²⁸Mg in Elliott's model with Majorana exchange and pairing: Casimir bounds

²⁸Mg is modelled as four protons and eight neutrons in the sd shell, a finite basis of six oscillator orbitals, outside ¹⁶O. In MeV,
H = −0.02 Q·Q − 0.5 M − 0.4 P,
where Q = Σ √(16π/5) r²Y₂ is Elliott's quadrupole operator within the shell (oscillator length 1), M sums the exchange of positions over all pairs, and P is isovector pairing, which has the eigenvalue 6 on one fully coherent L = S = 0 pair. Bound the ground-state energy E.

After allowing for any numerical error, bounds are rounded outwards (lower ones down, upper ones up). Gaps come from the printed numbers.

E is at least the sum of the terms' separate minima, which group theory bounds. Q·Q = 4C − 3L(L + 1) ≤ 4C, with the SU(3) Casimir C = λ² + μ² + λμ + 3λ + 3μ. The orbital symmetry is a Young diagram of 12 boxes, with at most four columns (for the four spin–isospin states), the first two holding at least 8. Its greatest C comes from giving its rows to orbitals (n_z, n_x, n_y) in an extreme order, with λ = Σ(n_z − n_x) and μ = Σ(n_x − n_y). For [4 4 2 2],
4·(2,0,0) + 4·(1,1,0) + 2·(1,0,1) + 2·(0,2,0) = (14, 8, 2), so (λ, μ) = (6, 6) and C = 144.
M is fixed by the diagram, as pairs in a row minus pairs in a column: 14 − 14 = 0.
The best eight of the 16 diagrams are:
diagram | quanta | (λ, μ) | C | M | −0.08 C − 0.5 M
[4 4 2 2] | (14, 8, 2) | (6, 6) | 144 | 0 | −11.52
[4 4 2 1 1] | 4·(2,0,0) + 4·(1,1,0) + 2·(1,0,1) + (0,2,0) + (0,1,1) = (14, 7, 3) | (7, 4) | 126 | −2 | −9.08
[4 3 3 2] | 4·(2,0,0) + 3·(1,1,0) + 3·(1,0,1) + 2·(0,2,0) = (14, 7, 3) | (7, 4) | 126 | −2 | −9.08
[4 3 3 1 1] | 4·(2,0,0) + 3·(1,1,0) + 3·(1,0,1) + (0,2,0) + (0,1,1) = (14, 6, 4) | (8, 2) | 114 | −4 | −7.12
[4 3 2 2 1] | 4·(2,0,0) + 3·(1,1,0) + 2·(1,0,1) + 2·(0,2,0) + (0,1,1) = (13, 8, 3) | (5, 5) | 105 | −6 | −5.4
[4 4 1 1 1 1] | 4·(2,0,0) + 4·(1,1,0) + (1,0,1) + (0,2,0) + (0,1,1) + (0,0,2) = (13, 7, 4) | (6, 3) | 90 | −6 | −4.2
[3 3 3 3] | 3·(2,0,0) + 3·(1,1,0) + 3·(1,0,1) + 3·(0,2,0) = (12, 9, 3) | (3, 6) | 90 | −6 | −4.2
[4 3 2 1 1 1] | 4·(2,0,0) + 3·(1,1,0) + 2·(1,0,1) + (0,2,0) + (0,1,1) + (0,0,2) = (13, 6, 5) | (7, 1) | 81 | −9 | −1.98

The SO(5) quasi-spin Casimir gives P = (12 − v)(18 − v)/8 + [t(t + 1) − T(T + 1)]/2, when v nucleons of isospin t are unpaired. For T ≥ 2, its greatest values are 24 at (v, t, T) = (0, 0, 2), 18 at (2, 1, 2), 17 at (0, 0, 4), 15 at (2, 1, 3) and 14 at (2, 0, 3). Together, E ≥ −11.52 − 0.4·24 = −21.12 MeV.

The density-matrix conditions DQG (⟨O†O⟩ ≥ 0 for O quadratic in the nucleon operators) and T1, T2 (⟨O†O + OO†⟩ ≥ 0 for cubic O), averaged over isospin with ⟨T²⟩ ≥ 6, treat the terms together. The caps Q·Q ≤ 576, M ≤ 0 and P ≤ 24 can be added to them. Gaps to the best upper bound are shares of the quadrupole energy's cap, 11.52 MeV, and the relaxations' means are uncertified.
method | bound | gap | ⟨Q·Q⟩ | ⟨M⟩ | ⟨P⟩ | time
separate minima | ≥ −21.12 | 28% | – | – | – | –
DQG | ≥ −30.91 | 113% | 993.00 | 2.88 | 24.00 | 90 ms
DQG, caps | ≥ −21.12 | 28% | 576.00 | 0.00 | 24.00 | 70 ms
DQG, T1, T2 | ≥ −19.64 | 15% | 578.80 | 1.11 | 18.77 | 0.9 s
DQG, T1, T2, caps | ≥ −19.21 | 11% | 555.98 | 0.00 | 20.20 | 0.9 s
Hartree–Fock | ≤ −13.31 | – | 505.97 | −0.005 | 8.00 | 90 ms
diagonalization | ≤ −17.91 | – | 501.62 | −0.19 | 19.95 | 2 s

The DQG optimum exceeds Q·Q's cap by 417 and M's cap by 2.88. Adding one cap alone raises its bound to −22.63 for Q·Q and −28.65 for M, and the other changes nothing to these digits. With T1 and T2, the optimum exceeds Q·Q's cap by 2.8 and M's cap by 1.11. Bounding only the mean of T² admits states of lower isospin, for which these caps needn't hold. In the best trial state, the terms fall short of their caps by 0.02·(576 − 501.62) ≈ 1.49 MeV (Q·Q), 0.5·(0 − (−0.19)) ≈ 0.10 MeV (M) and 0.4·(24 − 19.95) ≈ 1.62 MeV (P). In all, −19.21 ≤ E ≤ −17.91 MeV, with the lower bound from the row for DQG, T1, T2 and caps, whose own certificate isn't printed. Since no other term can pass its cap, the ground state has ⟨Q·Q⟩ ≥ (17.91 − 0.5·0 − 0.4·24)/0.02 ≥ 415.